Anticommutation bounds for the Kitaev model in a field on a trivalent cage of 4 quadrilaterals, 4 pentagons and 2 hexagons

With Pauli matrices X, Y, Z on 16 sites, H is the sum of
3XᵢXⱼ on i–j = 1–2, 3–14, 4–5, 6–7, 8–9, 10–11, 12–13, 15–16
2YᵢYⱼ on i–j = 1–6, 2–16, 3–4, 5–11, 7–8, 9–10, 12–15, 13–14
ZᵢZⱼ on i–j = 1–8, 2–3, 4–13, 5–6, 7–10, 9–16, 11–12, 14–15
−Zᵢ on every site
Bound its lowest eigenvalue E₀.

Bounds, including those on the stars' eigenvalues, are rounded outwards (lower ones down, upper ones up). Percentages come from the printed bounds.

The 40 terms alone give E₀ ≥ −8×3 − 8×2 − 24×1 = −64. If strings P anticommute in pairs, (Σ cP)² = Σ c². Split H into such groups, and add up their minima:
  3X₁X₂ + 2Y₁Y₆ − Z₁ ≥ −√14
  3X₃X₁₄ + 2Y₁₃Y₁₄ − Z₁₄ ≥ −√14
  3X₄X₅ + 2Y₃Y₄ + Z₄Z₁₃ ≥ −√14
  3X₆X₇ + 2Y₇Y₈ + Z₇Z₁₀ ≥ −√14
  3X₈X₉ + 2Y₉Y₁₀ + Z₉Z₁₆ ≥ −√14
  3X₁₀X₁₁ + 2Y₅Y₁₁ + Z₁₁Z₁₂ ≥ −√14
  3X₁₂X₁₃ + 2Y₁₂Y₁₅ − Z₁₂ ≥ −√14
  3X₁₅X₁₆ + 2Y₂Y₁₆ − Z₁₆ ≥ −√14
  the 16 terms left, one by one, ≥ −16
So E₀ ≥ −8×√14 − 16×1 ≥ −45.934.

Halving some terms between two groups does better:
  1.5X₁X₂ + Y₁Y₆ − Z₁ ≥ −√4.25
  1.5X₁X₂ + Y₂Y₁₆ − Z₂ ≥ −√4.25
  1.5X₃X₁₄ + Y₃Y₄ + Z₂Z₃ ≥ −√4.25
  1.5X₃X₁₄ + Y₁₃Y₁₄ − Z₁₄ ≥ −√4.25
  1.5X₄X₅ + Y₃Y₄ − Z₄ ≥ −√4.25
  1.5X₄X₅ + Y₅Y₁₁ − Z₅ ≥ −√4.25
  1.5X₆X₇ + Y₁Y₆ + Z₅Z₆ ≥ −√4.25
  1.5X₆X₇ + Y₇Y₈ − Z₇ ≥ −√4.25
  1.5X₈X₉ + Y₇Y₈ + Z₁Z₈ ≥ −√4.25
  1.5X₈X₉ + Y₉Y₁₀ − Z₉ ≥ −√4.25
  1.5X₁₀X₁₁ + Y₅Y₁₁ + Z₁₁Z₁₂ ≥ −√4.25
  1.5X₁₀X₁₁ + Y₉Y₁₀ + Z₇Z₁₀ ≥ −√4.25
  1.5X₁₂X₁₃ + Y₁₂Y₁₅ − Z₁₂ ≥ −√4.25
  1.5X₁₂X₁₃ + Y₁₃Y₁₄ + Z₄Z₁₃ ≥ −√4.25
  1.5X₁₅X₁₆ + Y₂Y₁₆ − Z₁₆ ≥ −√4.25
  1.5X₁₅X₁₆ + Y₁₂Y₁₅ + Z₁₄Z₁₅ ≥ −√4.25
  the 8 terms left, one by one, ≥ −8
So E₀ ≥ −16×√4.25 − 8×1 ≥ −40.985.

Or split H into stars, each with the field on a site and half of each of its bonds. Their lowest eigenvalues are at least −2.346 for {1…16}, so E₀ ≥ −37.536.

From above, take a stabilizer state with X₁X₂ = X₃X₁₄ = X₄X₅ = X₆X₇ = X₈X₉ = X₁₀X₁₁ = X₁₂X₁₃ = X₁₅X₁₆ = −1. The other 32 terms average 0, as each anticommutes with one of these (Y₁Y₆ with X₁X₂, Y₂Y₁₆ with X₁X₂, Y₃Y₄ with X₃X₁₄, Y₅Y₁₁ with X₄X₅, Y₇Y₈ with X₆X₇, Y₉Y₁₀ with X₈X₉, Y₁₂Y₁₅ with X₁₂X₁₃, Y₁₃Y₁₄ with X₃X₁₄, …). So E₀ ≤ −8×3 = −24.

A Lanczos vector on 65,536 states certifies E₀ ≤ −30.47085. Relative to that upper bound, the groups are 35% off, the stars 23% and the stabilizer state 21%. A moment bound minimizes ⟨H⟩ requiring only ⟨O†O⟩ ≥ 0, for O in the span of 1 and:
  the 48 single Paulis (112 moments after symmetry): E₀ ≥ −48.001, 58% off
  the 40 terms, knowing only which anticommute (Lovász): E₀ ≥ −37.524, 23% off
  the terms, with their true products (195 moments): E₀ ≥ −32.557, 6.8% off
  + all strings on a site or bond (1873 moments, 5 s): E₀ ≥ −32.029, 5.1% off
  + products of touching terms (2529 moments, 10 s): E₀ ≥ −31.028, 1.8% off

Uncertified means of each type of term:
term | Lovász | last relaxation | a ground state
XX | −0.640 | −0.756 | −0.782
YY | −0.426 | −0.436 | −0.379
ZZ | −0.640 | −0.071 | 0.022
Z | 0.640 | 0.333 | 0.363